A quantum dot of 13 unit cubes in two layers

Layer 1:
· · A ·
B C D E
F G · ·

Layer 2:
· · · ·
H I J K
L M · ·

Layers are stacked along z, with x to the right and y up the page. Bound the lowest eigenvalue λ of the continuum −∇² in the union of A to M, with ψ = 0 on its surface. How is the kinetic energy shared between the directions?

Bounds, including the ranges in percent, are rounded outwards (lower ones down, upper ones up). Gaps and those ranges come from the printed bounds.

Enlarging the dot lowers λ, so the enclosing 4×3×2 box gives λ ≥ π²(1/16 + 1/9 + 1/4) ≥ 4.180. The ball of the same volume 13, with a radius just under 1.4587, lies lower too (Faber–Krahn), so λ ≥ π²/1.4587² ≥ 4.638. Along a wall-to-wall chord of length ℓ, the kinetic energy is at least π²/ℓ² per unit probability. Summed over the axis-parallel chords through a point, 1/ℓ² is 1/16 + 1/4 + 1/4 = 9/16 in B, C, D, H and I; 1/4 + 1/4 + 1/4 = 3/4 in F, G, L and M; 1/16 + 1/4 + 1 = 21/16 in E, J and K; 1/4 + 1 + 1 = 9/4 in A. So λ ≥ 9π²/16 ≥ 5.551.

A plane section, which costs at least its own lowest level (certified separately), can replace two of the chords. Each cube then pays for its section and for the chord normal to it.

normal | sections and their lower bounds | a cheapest cube | λ ≥
x | BFHL, CGIM 4.93; ADJ 9.58; EK 12.33 | B: 4.93 + π²/16 | 5.54
y | BCDEHIJK 3.08; FGLM 4.93; A 19.73 | B: 3.08 + π²/4 | 5.54
z | ABCDEFG 4.65; HIJKLM 4.69 | B: 4.65 + π²/4 | 7.11

The inscribed 2×2×2 box BCFGHILM gives λ ≤ 3π²/4 ≤ 7.403. A better trial state mixes the normalized ground states of two boxes, each extended by zero: u₁ on BCFGHILM (2×2×2, level 7.403) and u₂ on BCDEHIJK (4×1×2, level 12.96). Where they overlap, (∫uᵢuⱼ, ∫∇uᵢ·∇uⱼ) is (0.360, 2.00) for u₁u₂. These are rounded to the safe side, and ψ = 10u₁ + u₂ has ∫ψ² ≥ 108.2 and ∫|∇ψ|² ≤ 793.26, so λ ≤ 7.332.

Hersch's method gives each shared face its own number p, and adds p∫ψ² over that face to the energy on one side and −p∫ψ² on the other, which changes nothing in total. Each cube then separates into intervals with these Robin coefficients at their ends (∞ at walls), and λ is at least the lowest cube's level. The table gives each interval's two coefficients and its ground state, with rounded constants and coordinates measured within the cube, and adds up the exact levels, each rounded down.

cube | x ends: ground state | y | z | level ≥
A | (∞, ∞): sin(πx) | (−3.5, ∞): sinh(3.49(1−y)) | (∞, ∞): sin(πz) | 9.86 − 12.21 + 9.86 = 7.51
B | (∞, −0.2): sin(1.43x) | (0, ∞): cos(πy/2) | (∞, 0): sin(πz/2) | 2.05 + 2.46 + 2.46 = 6.97
C | (0.2, 1.6): cos(1.13x − 0.18) | (0.4, ∞): sin(1.79(1−y)) | (∞, 0): sin(πz/2) | 1.27 + 3.20 + 2.46 = 6.93
D | (−1.6, 2.5): sinh(1.57(1−x) + 0.74) | (∞, 3.5): sin(2.52y) | (∞, 0.4): sin(1.79z) | −2.47 + 6.34 + 3.20 = 7.07
E | (−2.5, ∞): sinh(2.46(1−x)) | (∞, ∞): sin(πy) | (∞, 0.5): sin(1.84z) | −6.08 + 9.86 + 3.37 = 7.15
F | (∞, −0.2): sin(1.43x) | (∞, 0): sin(πy/2) | (∞, 0): sin(πz/2) | 2.05 + 2.46 + 2.46 = 6.97
G | (0.2, ∞): sin(1.69(1−x)) | (∞, −0.4): sin(1.26y) | (∞, 0.1): sin(1.63z) | 2.85 + 1.59 + 2.66 = 7.10
H | (∞, −0.2): sin(1.43x) | (0, ∞): cos(πy/2) | (0, ∞): cos(πz/2) | 2.05 + 2.46 + 2.46 = 6.97
I | (0.2, 2.1): sin(1.21(1−x) + 0.52) | (0.3, ∞): sin(1.74(1−y)) | (0, ∞): cos(πz/2) | 1.46 + 3.03 + 2.46 = 6.95
J | (−2.1, 2.1): exp(−2.1x) | (∞, ∞): sin(πy) | (−0.4, ∞): sin(1.26(1−z)) | −4.41 + 9.86 + 1.59 = 7.04
K | (−2.1, ∞): sinh(2.03(1−x)) | (∞, ∞): sin(πy) | (−0.5, ∞): sin(1.17(1−z)) | −4.12 + 9.86 + 1.35 = 7.09
L | (∞, −0.2): sin(1.43x) | (∞, 0): sin(πy/2) | (0, ∞): cos(πz/2) | 2.05 + 2.46 + 2.46 = 6.97
M | (0.2, ∞): sin(1.69(1−x)) | (∞, −0.3): sin(1.35y) | (−0.1, ∞): sin(1.50(1−z)) | 2.85 + 1.82 + 2.26 = 6.93

Hence λ ≥ 6.93, set by C and M, which falls short of the planes' 7.11. Subdividing tightens this. Each row below uses the optimal p on its grid for the lower bound, and Rayleigh–Ritz with piecewise triquadratic functions for the upper one. Graded parts grow as 1:3:5 from both ends.

parts per side | numbers p | functions | lower | upper | gap/upper | time
1 | 19 | 41 | 6.99 | 7.25 | 3.6% | 10 ms
2 equal | 232 | 547 | 7.06 | 7.18 | 1.7% | 60 ms
4 equal | 2176 | 5447 | 7.116 | 7.165 | 0.68% | 0.8 s
4 graded | 2176 | 5447 | 7.128 | 7.163 | 0.49% | 0.8 s
6 graded | 7704 | 19691 | 7.143 | 7.160 | 0.24% | 6.1 s

Let T be the ground state's kinetic energy along one axis. Multiplying that term by t is the same as dividing lengths along the axis by √t, and the new level is at most 7.160 + (t − 1)T.

axis | t | lower | upper | hence
x | 0.64 | 6.377 | 6.397 | T ≤ 2.18
x | 1.44 | 7.994 | 8.050 | T ≥ 1.89
y | 0.64 | 6.154 | 6.193 | T ≤ 2.80
y | 1.44 | 8.263 | 8.295 | T ≥ 2.50
z | 0.64 | 6.238 | 6.273 | T ≤ 2.57
z | 1.44 | 8.215 | 8.249 | T ≥ 2.39

With 7.143 ≤ λ ≤ 7.160, T is 26% to 31% of λ along x (the best trial state has 29.0%), 34% to 40% of λ along y (the best trial state has 36.5%) and 33% to 36% of λ along z (the best trial state has 34.5%).